Ising model on the centred rectangular lattice, with J₁, J₂, J₄, J₅ and J₆

The infinite centred rectangular lattice consists of the integer points (x, y) with x + y even, with metric R² = x² + 2y². Each site has a spin σ = ±1, and H = Σ J σᵢσⱼ, counting each pair once, with couplings labelled by symmetry class.

class | R² | example | pairs per site
1 | 3 | (0,0) to (1,1) | 2
2 | 4 | (0,0) to (2,0) | 1
4 | 11 | (0,0) to (3,1) | 2
5 | 12 | (0,0) to (2,2) | 2
6 | 16 | (0,0) to (4,0) | 1

Bound the ground-state energy per site, E₀, for (J₁, J₂, J₄, J₅, J₆) = (−1, −1, 1, 1, 1), (3, 1, −1, 1, 1), (3, −1, −1, 3, 3), (−12, 4, 1, 2, 2), (12, 4, −11, −10, −9), (4, 2, −1, 3, −3), (2, −2, 1, 2, −1) and (4, 1, 1, −1, 1).

With spatial averages C = ⟨σᵢσⱼ⟩, the energy per site is E = 2J₁C₁ + J₂C₂ + 2J₄C₄ + 2J₅C₅ + J₆C₆. An inequality that holds in every state of a small cluster can be averaged over all the cluster's symmetry images. That makes it a linear constraint on these moments in any configuration, periodic or not. Below, a, b, c, … are the values on a cluster's sites, in order, and brackets give the classes of their pairs. Each step adds a constraint that the last optimum violates, and minimizes E again. The steps were picked from a wider search, with the final certificate known.

For (−1, −1, 1, 1, 1), E = −2C₁ − C₂ + 2C₄ + 2C₅ + C₆. Term by term, E ≥ −8 at the moments (C₁, C₂, C₄, C₅, C₆) = (1, 1, −1, −1, −1).
On the triangle a (−2,0), b (0,0), c (1,1) [bc in class 1; ab in 2; ac in 4], ⟨(a−b+c)²⟩ = 3 − 2C₁ − 2C₂ + 2C₄ ≥ 1, as the sum is odd, so L₁ = 1 − C₁ − C₂ + C₄ ≥ 0. It was −2 at the last optimum; now linear programming gives E ≥ −6 at (1, −1, −1, −1, −1).
On the triangle a (−2,0), b (2,0), c (0,2) [ac, bc in 5; ab in 6], (a+b+c)² ≥ 1 gives L₂ = 1 + 2C₅ + C₆ ≥ 0. It was −2; now E ≥ −4 at (1, −1, −1, −1, 1).
On (0,0), (4,0), (1,1) [ac in 1; bc in 4; ab in 6], (b+c−a)² ≥ 1 gives L₃ = 1 − C₁ + C₄ − C₆ ≥ 0. It was −2, but (1, −1, −1, 0, −1) still reaches −4.
On (−2,0), (0,0), (2,0) [ab, bc in 2; ac in 6], (a+b+c)² ≥ 1 gives L₄ = 1 + 2C₂ + C₆ ≥ 0. It was −2; now E ≥ −10/3 at (1, −1/3, −1/3, −1/3, −1/3).
The certificate is E + 10/3 = (5/3)L₁ + L₂ + (1/3)L₃ + (1/3)L₄, in which no term is negative. From above, a search of periodic cells suggests σ = −1 only where x ≡ 0, 1, 2 mod 6 (6-site cell). Per cell 4 of 12, 4 of 6, 12 of 12, 8 of 12 and 4 of 6 pairs are antiparallel, and the moments are (1/3, −1/3, −1, −1/3, −1/3), so E₀ = −10/3.
Relative to the ordering energy (a uniformly random configuration’s energy minus this one’s), 10/3, the gap went 140%, 80%, 20%, 20%, 0, and dropping one constraint reopens it to 80% (L₁), 50% (L₂), 20% (L₃) or 20% (L₄). The simpler choice of σ = −1 only where x − y ≡ 0, 2 mod 8 (4-site cell) has moments (1/2, 0, −1/2, 0, −1), so the certificate's nonzero term is L₃ = 1, and it lies (1/3)·1 = 1/3 above the lower bound.

For (3, 1, −1, 1, 1), E = 6C₁ + C₂ − 2C₄ + 2C₅ + C₆. With L₁ to L₄, E ≥ −10 at (−1, −1, 1, −1, 1).
On (0,0), (1,1), (2,2) [ab, bc in 1; ac in 5], (a+b+c)² ≥ 1 gives L₅ = 1 + 2C₁ + C₅ ≥ 0. It was −2; now E ≥ −7 at (−1, 0, 1, 1, −1).
On (0,0), (2,0), (1,1) [ac, bc in 1; ab in 2], (a+b+c)² ≥ 1 gives L₆ = 1 + 2C₁ + C₂ ≥ 0. It was −1; now E ≥ −6 at (−1, 1, 1, 1, −1).
On the sites of L₁, (b+c−a)² ≥ 1 gives L₇ = 1 + C₁ − C₂ − C₄ ≥ 0. It was −2; now E ≥ −16/3 at (−1/3, −1/3, 1, −1/3, −1/3).
The certificate is E + 16/3 = L₂ + (7/3)L₆ + (4/3)L₇ + (2/3)(1 − C₄). Take σ = +1 only where x ≡ 0 mod 3 (3-site cell). Per cell 4 of 6, 2 of 3, 0 of 6, 4 of 6 and 2 of 3 pairs are antiparallel, which matches the optimum, so E₀ = −16/3.
Relative to the ordering energy, 16/3, the gap went 88%, 31%, 13%, 0, and dropping one constraint reopens it to 13% (L₆) or 13% (L₇). Dropping just L₂ costs nothing. For general couplings the multipliers are J₆ on L₂, 2J₅ − 2J₆ on L₅, (2J₁ + J₂ − 4J₅ + 4J₆)/3 on L₆, (2J₁ − 2J₂ − 4J₅ + 4J₆)/3 on L₇ and (2J₂ + 4J₅ − 2J₁ − 6J₄ − 4J₆)/3 on (1 − C₄). Varying J₄ alone, the proof holds for J₄ ≤ −2/3. Above −2/3 the structure is beaten by σ = −1 only where 3x − y ≡ 0, 2 mod 8 (4-site cell), with moments (−1/2, 0, 1/2, 0, −1).

For (3, −1, −1, 3, 3), E = 6C₁ − C₂ − 2C₄ + 6C₅ + 3C₆. With L₁ to L₇, E ≥ −7 at (−1/2, 0, 1/2, 0, −1).
The certificate is E + 7 = 2L₂ + (1/2)L₄ + 2L₅ + 2L₇ + (1/2)(1 + C₆). Take σ = −1 only where 3x − y ≡ 0, 2 mod 8 (4-site cell). Per cell 6 of 8, 2 of 4, 2 of 8, 4 of 8 and 4 of 4 pairs are antiparallel, which matches the optimum, so E₀ = −7.
Relative to the ordering energy, 7, dropping one constraint reopens the gap to 57% (L₂), 14% (L₅) or 29% (L₇). Dropping just L₄ costs nothing. As C₂ = (1/2)L₄ − (1/2)(1 + C₆), any configuration within ε of E₀ has −ε ≤ C₂ ≤ ε.

For (−12, 4, 1, 2, 2), E = −24C₁ + 4C₂ + 2C₄ + 4C₅ + 2C₆. With L₁ to L₇, E ≥ −28 at (1, −1, 1, −1, 1).
On the sites of L₅, (a−b+c)² ≥ 1 gives L₈ = 1 − 2C₁ + C₅ ≥ 0. It was −2; now E ≥ −68/3 at (1, −1/3, −1/3, 1, −1/3).
On the sites of L₆, (a+b−c)² ≥ 1 gives L₉ = 1 − 2C₁ + C₂ ≥ 0. It was −4/3; now E ≥ −16 at (1, 1, 1, 1, −1).
On the sites of L₃, (a+b−c)² ≥ 1 gives L₁₀ = 1 − C₁ − C₄ + C₆ ≥ 0. It was −2; now E ≥ −15 at (1/2, 0, −1/2, 0, −1).
The certificate is E + 15 = (5/2)L₁ + 4L₈ + (13/2)L₉ + (1/2)L₁₀ + (3/2)(1 + C₆). Take σ = −1 only where x − y ≡ 0, 2 mod 8 (4-site cell). Per cell 2 of 8, 2 of 4, 6 of 8, 4 of 8 and 4 of 4 pairs are antiparallel, which matches the optimum, so E₀ = −15.
Relative to the ordering energy, 15, the gap went 87%, 51%, 6.7%, 0, and dropping one constraint reopens it to 33% (L₁), 33% (L₈), 51% (L₉) or 6.7% (L₁₀). For general couplings the multipliers are (J₄ − J₁ − J₂ − 2J₅)/2 on L₁, 2J₅ on L₈, (J₂ + J₄ − J₁ − 2J₅)/2 on L₉, (−J₁ − J₂ − 3J₄ − 2J₅)/2 on L₁₀ and (J₁ + J₂ + 3J₄ + 2J₅ + 2J₆)/2 on (1 + C₆). Varying J₆ alone, the proof holds for J₆ ≥ 1/2. Below 1/2 the structure is beaten by σ = +1 everywhere, with moments (1, 1, 1, 1, 1).

For (12, 4, −11, −10, −9), E = 24C₁ + 4C₂ − 22C₄ − 20C₅ − 9C₆. With L₁ to L₁₀, E ≥ −181/3 at (−1/3, −1/3, 1, 1, 1).
On (1,−1), (0,0), (3,1) [ab in 1; bc in 4; ac in 5], (a+b−c)² ≥ 1 gives L₁₁ = 1 + C₁ − C₄ − C₅ ≥ 0. It was −4/3; now E ≥ −35 at (0, −1, 1, 0, 1).
On the sites of L₃, (a−b+c)² ≥ 1 gives L₁₂ = 1 + C₁ − C₄ − C₆ ≥ 0. It was −1; now E ≥ −33 at (0, −1, 0, 1, 1).
The certificate is E + 33 = L₆ + 20L₁₁ + 2L₁₂ + 3(1 + C₂) + 7(1 − C₆). Take σ = −1 only where x − y ≡ 0 mod 4 (2-site cell). Per cell 2 of 4, 2 of 2, 2 of 4, 0 of 4 and 0 of 2 pairs are antiparallel, which matches the optimum, so E₀ = −33.
Relative to the ordering energy, 33, the gap went 83%, 6.1%, 0, and dropping one constraint reopens it to 6.1% (L₆), 46% (L₁₁) or 6.1% (L₁₂). As C₅ = 1 − L₁₁ + L₁₂ − (1 − C₆), and C₅ ≤ 1 always, any configuration within ε of E₀ has 1 − (1/7)ε ≤ C₅ ≤ 1.

For (4, 2, −1, 3, −3), E = 8C₁ + 2C₂ − 2C₄ + 6C₅ − 3C₆. With L₁ to L₁₂, E ≥ −11 at (0, −1, 0, −1, 1).
The certificate is E + 11 = 3L₅ + 2L₁₂ + 2(1 + C₂) + 3(1 + C₅) + (1 − C₆). Take σ = −1 only where x ≡ 0, 1 mod 4 (4-site cell). Per cell 4 of 8, 4 of 4, 4 of 8, 8 of 8 and 0 of 4 pairs are antiparallel, which matches the optimum, so E₀ = −11.
Relative to the ordering energy, 11, dropping one constraint reopens the gap to 18% (L₅) or 18% (L₁₂). The simpler choice of σ = +1 only where x ≡ 0 mod 3 (3-site cell) has moments (−1/3, −1/3, 1, −1/3, −1/3), so the certificate's nonzero terms are 1 + C₂ = 2/3, 1 + C₅ = 2/3 and 1 − C₆ = 4/3, and it lies 2·(2/3) + 3·(2/3) + 4/3 = 14/3 above the lower bound.

For (2, −2, 1, 2, −1), E = 4C₁ − 2C₂ + 2C₄ + 4C₅ − C₆. With L₁ to L₁₂, E ≥ −7 at (0, 1, 0, −1, 1).
The certificate is E + 7 = 2L₁ + 3L₅ + (1 + C₅) + (1 − C₆). Take σ = −1 only where y ≡ 0, 1 mod 4 (4-site cell). Per cell 4 of 8, 0 of 4, 4 of 8, 8 of 8 and 0 of 4 pairs are antiparallel, which matches the optimum, so E₀ = −7.
Relative to the ordering energy, 7, dropping one constraint reopens the gap to 5.7% (L₁) or 86% (L₅). For general couplings the multipliers are 2J₄ on L₁, J₁ + J₄ on L₅, −J₂ − 2J₄ on (1 − C₂), 2J₅ − J₁ − J₄ on (1 + C₅) and −J₆ on (1 − C₆). Varying J₅ alone, the proof holds for J₅ ≥ 3/2. Below 3/2 the structure is beaten by σ = −1 only where x ≡ 0 mod 2 (2-site cell), with moments (−1, 1, −1, 1, 1).

For (4, 1, 1, −1, 1), E = 8C₁ + C₂ + 2C₄ − 2C₅ + C₆. With L₁ to L₁₂, E ≥ −12 at (−1, 1, −1, 1, −1).
On the sites of L₄, (a−b+c)² ≥ 1 gives L₁₃ = 1 − 2C₂ + C₆ ≥ 0. It was −2; now E ≥ −10 at (−1, 1, −1, 1, 1).
The certificate is E + 10 = 3L₆ + L₁₃ + 2(1 + C₁) + 2(1 + C₄) + 2(1 − C₅). Take σ = −1 only where x ≡ 0 mod 2 (2-site cell). Per cell 4 of 4, 0 of 2, 4 of 4, 0 of 4 and 0 of 2 pairs are antiparallel, which matches the optimum, so E₀ = −10.
Relative to the ordering energy, 10, the gap went 20%, 0, and dropping one constraint reopens it to 30% (L₆) or 20% (L₁₃). For general couplings the multipliers are J₂ + 2J₆ on L₆, J₆ on L₁₃, 2J₁ − 2J₂ − 4J₆ on (1 + C₁), 2J₄ on (1 + C₄) and −2J₅ on (1 − C₅). Varying J₅ alone, the proof holds for J₅ ≤ 0.

The searches whose results were kept took 0.6 s.